A Robin wall in a linear-plus-quartic potential

(a) A particle on x > 0, with ψ′(0) = −(1/4)ψ(0), has H = −d²/dx² + V with V = 4x⁴ − 2x (ħ²/2m = 1). Enclose its lowest energy E₀.
(b) As in (a), with V = 9x⁴ − 2x.

Bounds are rounded outwards (lower ones down, upper ones up). Gaps and percentages come from the rounded numbers as printed.

(a) The energy is ∫(ψ′² + Vψ²) − (1/4)ψ(0)². Completing the square with any W gives ∫((ψ′ + Wψ)² + Uψ²), with U = V + W′ − W², plus a boundary term. The boundary term is (W(0) − 1/4)ψ(0)², so W(0) = 1/4 gives E₀ ≥ inf U.

For W = 1/4, U = 4x⁴ − 2x − 1/16, and
  U + 5/6 = 4x⁴ − 2x + 37/48 = (x − 1/2)²(4x² + 4x + 3) + 1/48 ≥ 0
so E₀ ≥ −5/6 > −0.834.

With W = 1/4 + ax, inf U is largest near a = 0.947. For W = 1/4 + x, U = 4x⁴ − 2x + 1 − (x² + x/2 + 1/16), and
  U + 5/12 = 4x⁴ − x² − 5x/2 + 65/48 = 4(x² − 3/8)² + 2(x − 5/8)² + 1/96 ≥ 0
so E₀ ≥ −5/12 > −0.417.

With W = 1/4 + ax + bx², inf U is largest near a = 0.465 and b = 1.47. For W = 1/4 + 23x/50 + 37x²/25, U = 4x⁴ − 2x + 74x/25 + 23/50 − (1369x⁴/625 + 851x³/625 + 2379x²/2500 + 23x/100 + 1/16), and
  U − 39/100 = (x − 3/4)²(1131x²/625 + 4x/3 + 1/75) + 73x³/3750 + 103x²/6000 ≥ 0
so E₀ ≥ 39/100 = 0.39.

Upper bound. In this form of the energy a trial state needs no condition at 0. Take ψ = (1 + 4x)φ with φ = e^(−3x), so that ψ′/φ = 1 − 12x. Averaging over the normalized φ², ⟨xⁿ⁺¹⟩/⟨xⁿ⟩ = (n + 1)/6, so ⟨x⟩ = 1/6, ⟨x²⟩ = 1/18, ⟨x³⟩ = 1/36, ⟨x⁴⟩ = 1/54, ⟨x⁵⟩ = 5/324 and ⟨x⁶⟩ = 5/324. Then
  norm = ⟨16x² + 8x + 1⟩ = 8/9 + 4/3 + 1 = 29/9
  kinetic = ⟨144x² − 24x + 1⟩ = 8 − 4 + 1 = 5
  potential = ⟨64x⁶ + 32x⁵ + 4x⁴ − 32x³ − 16x² − 2x⟩ = 80/81 + 40/81 + 2/27 − 8/9 − 8/9 − 1/3 = −5/9
Also ψ(0)²/∫φ² = 6, so E₀ ≤ (5 − 5/9 − 3/2)/(29/9) = 53/58 < 0.914.

Take ψ = (1 + 3x + 12x²)φ with φ = e^(−4x), so that ψ′/φ = −48x² + 12x − 1. Averaging over the normalized φ², ⟨xⁿ⁺¹⟩/⟨xⁿ⟩ = (n + 1)/8, so ⟨x⟩ = 1/8, ⟨x²⟩ = 1/32, ⟨x³⟩ = 3/256, ⟨x⁴⟩ = 3/512, ⟨x⁵⟩ = 15/4096, ⟨x⁶⟩ = 45/16384, ⟨x⁷⟩ = 315/131072 and ⟨x⁸⟩ = 315/131072. Then
  norm = ⟨144x⁴ + 72x³ + 33x² + 6x + 1⟩ = 27/32 + 27/32 + 33/32 + 3/4 + 1 = 143/32
  kinetic = ⟨2304x⁴ − 1152x³ + 240x² − 24x + 1⟩ = 27/2 − 27/2 + 15/2 − 3 + 1 = 11/2
  potential = ⟨576x⁸ + 288x⁷ + 132x⁶ − 264x⁵ − 140x⁴ − 66x³ − 12x² − 2x⟩ = 2835/2048 + 2835/4096 + 1485/4096 − 495/512 − 105/128 − 99/128 − 3/8 − 1/4 = −1529/2048
Also ψ(0)²/∫φ² = 8, so E₀ ≤ (11/2 − 1529/2048 − 2)/(143/32) = 5639/9152 < 0.617.

So 0.390 ≤ E₀ ≤ 0.617, a gap of 17% of the height above the sum of min V and the bare contact level (1.31). Numerically (uncertified) E₀ ≈ 0.4976. On the same scale the lower bounds −0.834, −0.417 and 0.390 miss it by 102%, 70% and 8.2%, and the upper bounds 0.914 and 0.617 by 32% and 9.1%.

(b) The boundary term is (W(0) − 1/4)ψ(0)², so W(0) = 1/4 gives E₀ ≥ inf U.

For W = 1/4, U = 9x⁴ − 2x − 1/16, and
  U + 2/3 = 9x⁴ − 2x + 29/48 = x(x − 1/3)²(9x + 6) + 3(x − 4/9)² + 5/432 ≥ 0
so E₀ ≥ −2/3 > −0.67.

With W = 1/4 + ax, inf U is largest near a = 1.43. For W = 1/4 + x, U = 9x⁴ − 2x + 1 − (x² + x/2 + 1/16), and
  U + 1/40 = 9x⁴ − x² − 5x/2 + 77/80 = 9(x² − 1/5)² + (13/5)(x − 25/52)² + 1/650 ≥ 0
so E₀ ≥ −1/40 > −0.03.

With W = 1/4 + ax + bx², inf U is largest near a = 0.973 and b = 1.88. For W = 1/4 + 19x/20 + 39x²/20, U = 9x⁴ − 2x + 39x/10 + 19/20 − (1521x⁴/400 + 741x³/200 + 751x²/400 + 19x/40 + 1/16), and
  U − 71/80 = x(x − 2/3)²(2079x/400 + 513/160) + 3x³/160 + 7x²/80 ≥ 0
so E₀ ≥ 71/80 > 0.88.

Upper bound. Take ψ = (1 + 3x)φ with φ = e^(−3x), so that ψ′/φ = −9x. Averaging over the normalized φ², ⟨xⁿ⁺¹⟩/⟨xⁿ⟩ = (n + 1)/6, so ⟨x⟩ = 1/6, ⟨x²⟩ = 1/18, ⟨x³⟩ = 1/36, ⟨x⁴⟩ = 1/54, ⟨x⁵⟩ = 5/324 and ⟨x⁶⟩ = 5/324. Then
  norm = ⟨9x² + 6x + 1⟩ = 1/2 + 1 + 1 = 5/2
  kinetic = ⟨81x²⟩ = 9/2
  potential = ⟨81x⁶ + 54x⁵ + 9x⁴ − 18x³ − 12x² − 2x⟩ = 5/4 + 5/6 + 1/6 − 1/2 − 2/3 − 1/3 = 3/4
Also ψ(0)²/∫φ² = 6, so E₀ ≤ (9/2 + 3/4 − 3/2)/(5/2) = 3/2 = 1.5.

So 0.88 ≤ E₀ ≤ 1.50, a gap of 36% of the height above the sum of min V and the bare contact level (1.70). Numerically (uncertified) E₀ ≈ 1.063. On the same scale the lower bounds −0.67, −0.03 and 0.88 miss it by 102%, 64% and 11%, and the upper by 26%.